Inner projections for two particles on a 3-sphere, with Rydberg-dressed repulsion

Two spin-½ fermions on the surface of a 3-sphere in ℝ⁴ have H = −½(∇₁² + ∇₂²) + V, with V = 30/(1 + r⁶) along the chord r, for unit radius. E is the lowest level of symmetry ³Dᵉ, whose states are functions of r times x₁y₁ − x₂y₂.

Bounds are rounded outwards (lower ones down, upper ones up). Gaps come from the printed numbers.

Write the state as f(r) times the free state with orbital momenta 0 and 2. On f, H = 4 + K + V, and means ⟨…⟩ have the weight r⁴(4 − r²)^(3/2) on [0, 2]. Here Krᵏ = ¼k(k + 8) rᵏ − k(k + 3) rᵏ⁻², so Kr² = −10 + 5r² and Kr³ = −18r + (33/4)r³. Its levels are 0, 5, 12, … ⟨Krᵏ⟩ = 0 and ⟨r⟩ = μ = (4096/945)/π ≈ 1.379680 give ⟨r²⟩ = 2, ⟨r³⟩ = (24/11)μ, ⟨r⁴⟩ = 14/3, ⟨r⁵⟩ = (768/143)μ, ⟨r⁶⟩ = 12, ⟨r⁷⟩ = (2048/143)μ, ⟨r⁸⟩ = 33, ⟨r⁹⟩ = (98304/2431)μ, ⟨r¹⁰⟩ = 286/3, ⟨r¹¹⟩ = (5505024/46189)μ and ⟨r¹²⟩ = 286.

Schwarz's inequality gives V ≥ |g⟩⟨g|/⟨g²/V⟩ for any g. Choosing g = (K − ε)f makes this weaker repulsion solvable: it lifts as many of K's levels above ε as the quadratic form G = ⟨fg⟩ + ⟨g²/V⟩ has negative directions. Try f = 1, with Kf = 0 and 1/V = (1 + r⁶)/30:
⟨(1 + r⁶)f²⟩ = ⟨1 + r⁶⟩ = 1 + 12 = 13.
So G = (13/30)ε² − ε, negative from 0 to 2.308. Hence E − 4 ≥ 2.307.

At ε = 3.172, one level must be lifted:
f = 1 − 2.1r² − 0.2r³
g = 17.828 + 3.6r − 3.8388r² − 1.0156r³
⟨fg⟩ ≈ ⟨17.828 + 3.6r − 41.2776r² − 12.1412r³ + 7.34148r⁴ + 2.90052r⁵ + 0.20312r⁶⟩ ≈ −38.11811
⟨g²/V⟩ ≈ ⟨10.594586 + 4.27872r − 4.1305418r² − 2.1283865r³ + 0.24746885r⁴ + 0.25991235r⁵ + 10.628968r⁶ + 4.27872r⁷ − 4.1305418r⁸ − 2.1283865r⁹ + 0.24746885r¹⁰ + 0.25991235r¹¹ + 0.034381445r¹²⟩ ≈ 38.11435.
G ≈ −0.00376 < 0, so E − 4 ≥ 3.172. Bazley's projection on 1, 2, 4, 8 and 16 of K's eigenfunctions gives 2.307, 3.169, 3.1961, 3.205382 and 3.205425235.

Building f from the first n of 1, r², r³, …, with Rayleigh–Ritz in the same, encloses E − 4. Gaps are relative to V's shift of this level, about 3.21.
n | lower | upper | gap | time
2 | 3.169 | 3.244 | 2.3% | 10 ms
3 | 3.172 | 3.216 | 1.4% | 0.16 s
4 | 3.2026 | 3.2060 | 0.11% | 90 ms
6 | 3.20503 | 3.20546 | 0.013% | 30 ms
8 | 3.205367 | 3.205429 | 0.0019% | 40 ms
12 | 3.2054240 | 3.2054253 | 4.0×10⁻⁵% | 80 ms
16 | 3.205425217 | 3.205425239 | 6.9×10⁻⁷% | 0.14 s
So, with Bazley's lower bound, 7.205425235 ≤ E ≤ 7.205425239.